Sums of squares for the gap of an AKLT chain with biaxial anisotropy

On an infinite chain with the Cartesian spin-1 states |x⟩, |y⟩, |z⟩, Ω has amplitudes ⋯A(s₁)A(s₂)⋯, where
A(x) = [[0,2], [2,0]]
A(y) = [[0,3], [−3,0]]
A(z) = [[4,0], [0,−4]]
In H = Σhᵢ, each h projects 2 adjacent sites on the kernel of their density matrix in Ω. Bound the bulk gap Δ.

All bounds are rounded outwards (lower ones down, upper ones up). The percentage width comes from the printed bounds, as does the factor after “at least”, which is rounded down.

The entries of A(s₁)A(s₂) give the 2-site states that occur in Ω:
(1,1): 4|xx⟩ − 6|xy⟩ + 6|yx⟩ − 9|yy⟩ + 16|zz⟩
(1,2): −8|xz⟩ − 12|yz⟩ + 8|zx⟩ + 12|zy⟩
(2,1): 8|xz⟩ − 12|yz⟩ − 8|zx⟩ + 12|zy⟩
(2,2): 4|xx⟩ + 6|xy⟩ − 6|yx⟩ − 9|yy⟩ + 16|zz⟩
They span 4 of 9 dimensions. Products of length 2 span all 2×2 matrices and 3 sites have exactly 4 zero-energy states. So on any longer stretch those differ only by their end indices, and Ω is the infinite chain's only one. The range of h, split into the parts P that it does not mix, is the orthogonal complement, spanned by these orthogonal vectors (squared norms in brackets):
P₁: φ₁ = 4|xx⟩ − |zz⟩ (17); φ₂ = 9|xx⟩ + 68|yy⟩ + 36|zz⟩ (6001)
P₂: φ₃ = |xy⟩ + |yx⟩ (2)
P₃: φ₄ = |xz⟩ + |zx⟩ (2)
P₄: φ₅ = |yz⟩ + |zy⟩ (2)

The transfer map E(X) = ΣA(s)XA(s)ᵀ is [[16,13], [13,16]] on X₁₁,X₂₂ and [[−16,−5], [−5,−16]] on X₁₂,X₂₁. From (x + 21)(x + 11)(x − 3)(x − 29) = 0 its top eigenvalue is λ = 29, with left eigenvector L = diag(1, 1) and right R = diag(1, 1). The next in modulus is −21, so the correlation length is 3.10.

Upper bound. Superpose, with phases zˣ = e^(ikx), the states in which site x has B in place of A, where B(x) = 0, B(y) = 3e₁₁, B(z) = 2e₁₂ − 2e₂₁ in matrix units eᵢⱼ. A term of H feels only the copies with B under it, and each φ contributes:
φ | N = ⟨φ|BA + zAB⟩ | tr(N†LNR)/‖φ‖²
φ₁ | (8−8z)e₁₂ + (8−8z)e₂₁ | 256/17 − (256/17) cos k
φ₂ | (324+288z)e₁₂ + (−288−324z)e₂₁ | 375840/6001 + (373248/6001) cos k
φ₃ | 6e₁₂ + 6ze₂₁ | 36
φ₄ | (4−4z)e₁₁ + (−4+4z)e₂₂ | 32 − 32 cos k
φ₅ | (6+6z)e₁₁ + (−6−6z)e₂₂ | 72 + 72 cos k
The sum 76844/353 + (30760/353) cos k, over λ²tr(LR) = 1682, is the energy per site: 0.07762 at k = π. Copies 0,1,2,3 sites apart overlap by 17/58, −136/841, 0.125, −0.0940, and the Fourier sum of all overlaps is the squared norm per site, 25/16. So Δ ≤ 0.0497. The single mode Σₓe^(ikx)(Oₓ − ⟨O⟩)Ω with O = |z⟩⟨y| and k = π gives 0.177. Optimizing B on 1, 2, 3, 4, 5 sites (8, 24, 72, 216, 648 parameters, 3 s) gives Δ ≤ 0.04964, 0.04948, 0.04946, 0.04946, 0.04946 at k = π.

A short certificate, checked exactly, is M = 0.5{h₁,h₂} + 0.5{h₂,h₃} + {h₁,h₃} + ΣᵢΣ_P aᵢ(P) Pᵢ ≥ 0, where h = ΣP:
P | a₁, a₂, a₃ | 1 − Σa
P₁, P₂ | 0.2, 0.5, 0.27 | 0.03
P₃ | 0.25, 0.5, 0.22 | 0.03
P₄ | 0.05, 0.8, 0.12 | 0.03
The anticommutators have total weight 1 at each distance up to 2, as in H², and farther terms commute and have products ≥ 0. So the translates of M add up to at most H² − 0.03H, and Δ ≥ 0.03.

Lower bounds. Let εₘ be the least nonzero level of m consecutive terms with open ends. Terms more than 1 apart commute, so their products are ≥ 0, and ‖h‖ ≤ 1. Squaring the block and adding its translates, as Knabe did, then gives Δ ≥ (mεₘ − 1)/(m − 1), which no length below makes positive. Gosset and Mozgunov's weights j(m + 1 − j) on the terms give (35/32)(ε₅ − 1/7) at m = 5. More flexibly, a semidefinite program makes Σᵢⱼhᵢhⱼ/(m − |i − j|) − γΣhᵢ/m + Y⊗1 − 1⊗Y ≥ 0 on the block, where Y acts on the excited states of m − 1 terms, within each class of strings that they connect. Over all translates Y cancels and only distant products are missing, so H² ≥ γH and Δ ≥ γ.
m | largest matrix | εₘ ≥ | Gosset–Mozgunov | unknowns in Y | γ | seconds
2 | 7 | 1/2 | none | 6 | none | 0.01
3 | 21 | 0.3172 | 0.0238 | 78 | 0.0380 | 0.06
4 | 61 | 0.2259 | 0.0308 | 780 | 0.0474 | 0.7
5 | 183 | 0.1740 | 0.0340 | 7260 | 0.04901 | 72

What mattered at m = 4. Each version of that inequality is limited by a worst block state (uncertified), whose products at distance 0, 1, … add up to about the best γ, in units of its energy. With Y = 0 it has 14, 36, 36, 14% of its energy on successive terms, whereas Y forces equal shares.
version | % of its energy in the leading parts of h | products by distance | γ
Y = 0 | P₃: 53, P₂: 36, P₁: 11, the rest: <1 | 1.000, −1.032, 0.002, ≈0 | none
no products beyond distance 1 | P₁: 44, P₃: 36, P₂: 18, P₄: 2 | 1.0000, −0.9650 | 0.0350
full | P₃: 39, P₁: 36, P₂: 25, the rest: <1 | 1.0000, −0.9555, 0.0029, 0.0001 | 0.0474
The best trial state puts 24, 28, 48, <1% of its energy in P₁, P₂, P₃, P₄.

So 0.04901 ≤ Δ ≤ 0.04946, a width of 0.91% of the upper bound. The level ε₅ exceeds Δ by a factor of at least 3.5. A ring of 9 sites has gap 0.106 (uncertified), but these bounds are for the infinite chain.